CH₃ torsion in 3-acetylpyridine: the A–E splitting

The CH₃ group of 3-acetylpyridine (SMILES CC(=O)c1cccnc1), with the dihedral O–C–C–C(also bonded to H and N) near 180°, turns about its C–C bond. In cm⁻¹, on 2π-periodic functions,

H = −5.3 d²/dφ² + V, V = 573(1 − cos 3φ)/2 − 13(1 − cos 6φ)/2.

V was fitted to MP2/def2-TZVP energies along a relaxed scan, and F = 5.3 comes from the reduced moment of inertia; the rounded numbers define H.

H mixes the waves exp(imφ) only within a class of m modulo 3. Let E_A and E_E be the lowest levels for m ≡ 0 and m ≡ 1, and bound δ = E_E − E_A. All claims are about this model, not about experiment.

Bounds, including derived ones, are rounded outwards (lower ones down, upper ones up). Widths, ratios and the difference of two Ritz values come from the printed numbers.

With c = cos 3φ, V = 273.5 − 286.5c + 13c² ≥ 0. The positive function exp(bc) has local energy Hψ/ψ = V + 47.7(bc − b²(1 − c²)). At b = 1.54 that is 160.3747 − 213.042c + 126.1253c², least at c = 0.845, so by Barta's inequality both levels are at least 70.41.

In plane waves the diagonal is 5.3m² + 280, and m is coupled to m ± 3 by −143.25 and to m ± 6 by 3.25. For E_E keep the 5 waves m = −5, −2, 1, 4, 7, whose diagonal entries are 412.5, 301.2, 285.3, 364.8, 539.7. The lowest eigenvector of this block is about (0.243, 0.581, 0.665, 0.385, 0.115), and gives E_E ≤ 79.21.

Since V ≥ 0 and E_E ≤ 79.3, on the omitted waves H − E_E is at least the diagonal matrix 5.3m² − 79.3, which is 259.9 at m = −8, 450.7 at m = 10, 562 at m = −11 and 816.4 at m = 13, and larger beyond. Eliminating them (a Schur complement) therefore takes at most Σₘ H_am H_mb/(5.3m² − 79.3) from the block, as a matrix in a and b. The corners lose 143.25²/259.9 + 3.25²/562 = 78.974 at m = −5 and 143.25²/450.7 + 3.25²/816.4 = 45.543 at m = 7; the off-diagonal entries beside them lose −1.79 and −1.03, and the diagonal loses 0.0406 at m = −2 and 0.0234 at m = 4. With 73.22 subtracted from its diagonal, the lowered block has the positive pivots 260.3, 151.1, 79.53, 44.31, 0.41. So E_E ≥ 73.22.

Keeping more waves of least |m| in each class gives:

waves | E_A | E_E | δ | width/final δ | time
1 | ≤ 280.0 | ≤ 285.4 | no bound | – | 1 ms
3 | [−24, 102] | [−460, 105] | [−562, 129] | 470000 | 6 ms
5 | [74.88, 78.40] | [73.22, 79.21] | [−5.2, 4.4] | 6500 | 20 ms
7 | [76.498, 76.577] | [76.46, 76.63] | [−0.12, 0.14] | 180 | 30 ms
9 | [76.52108, 76.52184] | [76.5222, 76.5243] | [0.0003, 0.0033] | 2.0 | 50 ms
11 | [76.5212321, 76.5212352] | [76.522704, 76.522715] | [0.001468, 0.001483] | 0.010 | 70 ms
13 | [76.521232609, 76.521232614] | [76.522705835, 76.522705858] | [0.001473221, 0.001473249] | 1.9×10⁻⁵ | 100 ms

With 1 wave the omitted floor, 47.7 at |m| = 3, is not above the rounded upper bound 280, so E_A has no Schur bound. Barta's bound misses E_A by 6.1, or 4100 times δ, and the Schur bound overtakes it with 5 waves. The two levels' brackets separate with 9 waves. The difference of two Ritz values is no bound: with 7 waves it is 0.053. For 3-acetylpyridine the splitting is 44.166 to 44.167 MHz, 0.000278 of the free rotor's value 5.3 cm⁻¹.

Changing one thing at a time:

change | waves | E_A | δ | lower end/0.001473221
CD₃ (F = 2.68) | 17 | [54.919, 54.920] | [4.920×10⁻⁶, 4.921×10⁻⁶] | 0.00334
CT₃ (F = 1.81) | 21 | [45.308, 45.309] | [6.987×10⁻⁸, 6.988×10⁻⁸] | 4.74×10⁻⁵
cos 6φ term dropped | 15 | [79.558, 79.559] | [0.00131159, 0.00131160] | 0.890
coefficient 573 lowered to 490 | 13 | [70.096, 70.097] | [0.003707, 0.003708] | 2.52
coefficient 573 raised to 660 | 15 | [82.750, 82.751] | [0.0005946, 0.0005947] | 0.404

Without the term in cos 6φ H is Mathieu's operator with q = 573/47.7 ≈ 12.0126. The deep-well formula 286.2·√(2/π)·q^(3/4)·exp(−4√q) gives 0.001404, which is 1.07 times the certified 0.00131159.

Gaps and ratios use the printed bounds unless stated. Intermediate decimals and uncertified values are each rounded from full precision. The final splitting is the row with 13 waves.